Weighted Anderson clusters for a spin-1 Heisenberg strip with four sites, one triangle and two squares per cell

Each cell n ∈ ℤ has spins aₙ, bₙ, cₙ and dₙ of length 1 (ħ = 1), and

H = Σₙ [aₙ·bₙ + aₙ·cₙ + aₙ·dₙ + bₙ·cₙ + bₙ·aₙ₊₁ + cₙ·bₙ₊₁ + dₙ·bₙ₊₁].

Bound the ground-state energy per cell, e, by sharing each coupling among its copies in a finite cluster, equally and then optimally.

Gaps come from the printed, rounded bounds.

If the translates of K add up to H, then e is at least K's lowest level. All bounds are verified and rounded outwards. On the consecutive sites a₁, b₁, c₁, d₁, a₂, b₂ (written a₁…b₂), equal shares give

K = (1/2) (a₁·b₁ + a₂·b₂) + a₁·c₁ + a₁·d₁ + b₁·c₁ + b₁·a₂ + c₁·b₂ + d₁·b₂.

The lowest sectors of K begin at −8.714 for total spin 0 (15 multiplets), −7.976 for 1 (36), −6.511 for 2 (40) and −4.351 for 3 (29). So e ≥ −8.714.

The lowest multiplet has ⟨a₁·b₁⟩ = 0.63 and ⟨a₂·b₂⟩ = −1.06. To first order, moving part of a positive coupling to a copy with a higher mean raises the level. Optimizing and rounding gives

K = a₁·b₁ + a₁·c₁ + a₁·d₁ + b₁·c₁ + b₁·a₂ + c₁·b₂ + d₁·b₂.

The lowest sectors of K begin at −8.2012 for total spin 0, −7.679 for 1, −6.193 for 2 and −4.015 for 3. So e ≥ −8.202.

Matrix-product states of bond dimension χ give e ≤ −5.401 (χ = 2), −6.032 (χ = 4), −6.463 (χ = 8), −6.653 (χ = 16), −6.740 (χ = 32) and −6.771 (χ = 48). For 7 of the 9 clusters tried, picked by their results, the table has the lower bound with equal shares, that level's total spin, and the bound with optimized shares. A gap is the distance to −6.771 as a fraction of |e| ≈ 6.771.

cluster | spins | states | equal shares | total spin | gap | optimized | gap | time
a₁…b₂ | 6 | 729 | −8.714 | 0 | 29% | −8.202 | 21% | 0.03 s
a₁…c₂ | 7 | 2187 | −7.893 | 1 | 17% | −7.828 | 16% | 0.06 s
b₁…d₂ | 7 | 2187 | −8.033 | 1 | 19% | −7.461 | 10% | 0.06 s
c₁…a₃ | 7 | 2187 | −7.473 | 3 | 10% | −7.473 | 10% | 0.02 s
d₁…b₃ | 7 | 2187 | −8.393 | 1 | 24% | −7.894 | 17% | 0.06 s
b₁…a₃ | 8 | 6561 | −7.877 | 0 | 16% | −7.233 | 6.8% | 0.1 s
a₁…a₃ | 9 | 19683 | −7.191 | 2 | 6.2% | −7.142 | 5.5% | 0.5 s

So −7.142 ≤ e ≤ −6.771. The lower bound comes from the row a₁…a₃, by a separate certificate that is not printed.

On a₁…a₃, the rounded shares below, listed from left to right, prove e ≥ −7.143. This cluster's −7.142 in the table above uses the shares before rounding. At the optimum, some state of the lowest level gives all copies of a term one mean. The means are uncertified.

term | copies' means at equal shares | new shares | common mean at the optimum | trial state
aₙ·bₙ | −0.41, −0.25 | 0.25, 0.75 | −0.259 | −0.256
aₙ·cₙ | −1.02, −0.93 | 0.23, 0.77 | −1.062 | −1.142
aₙ·dₙ | −1.37, −1.46 | 0.43, 0.57 | −1.440 | −1.399
bₙ·cₙ | −0.66, −0.58 | 0.25, 0.75 | −0.592 | −0.395
bₙ·aₙ₊₁ | −1.25, −1.11 | 0.4, 0.6 | −1.154 | −0.994
cₙ·bₙ₊₁ | −1.32 | 1 | −1.344 | −1.328
dₙ·bₙ₊₁ | −1.34 | 1 | −1.289 | −1.257

With coupling J on dₙ·bₙ₊₁, the cluster a₁…b₂ has these rounded best shares. The upper bounds use χ ≤ 16.

J | equal-share bound | shares of aₙ·bₙ | e ≥ | e ≤
0.25 | −7.810 | 1, 0 | −7.324 | −5.870
0.5 | −8.079 | 1, 0 | −7.576 | −6.072
1.5 | −9.429 | 1, 0 | −8.921 | −7.304
2 | −10.196 | 1, 0 | −9.697 | −8.038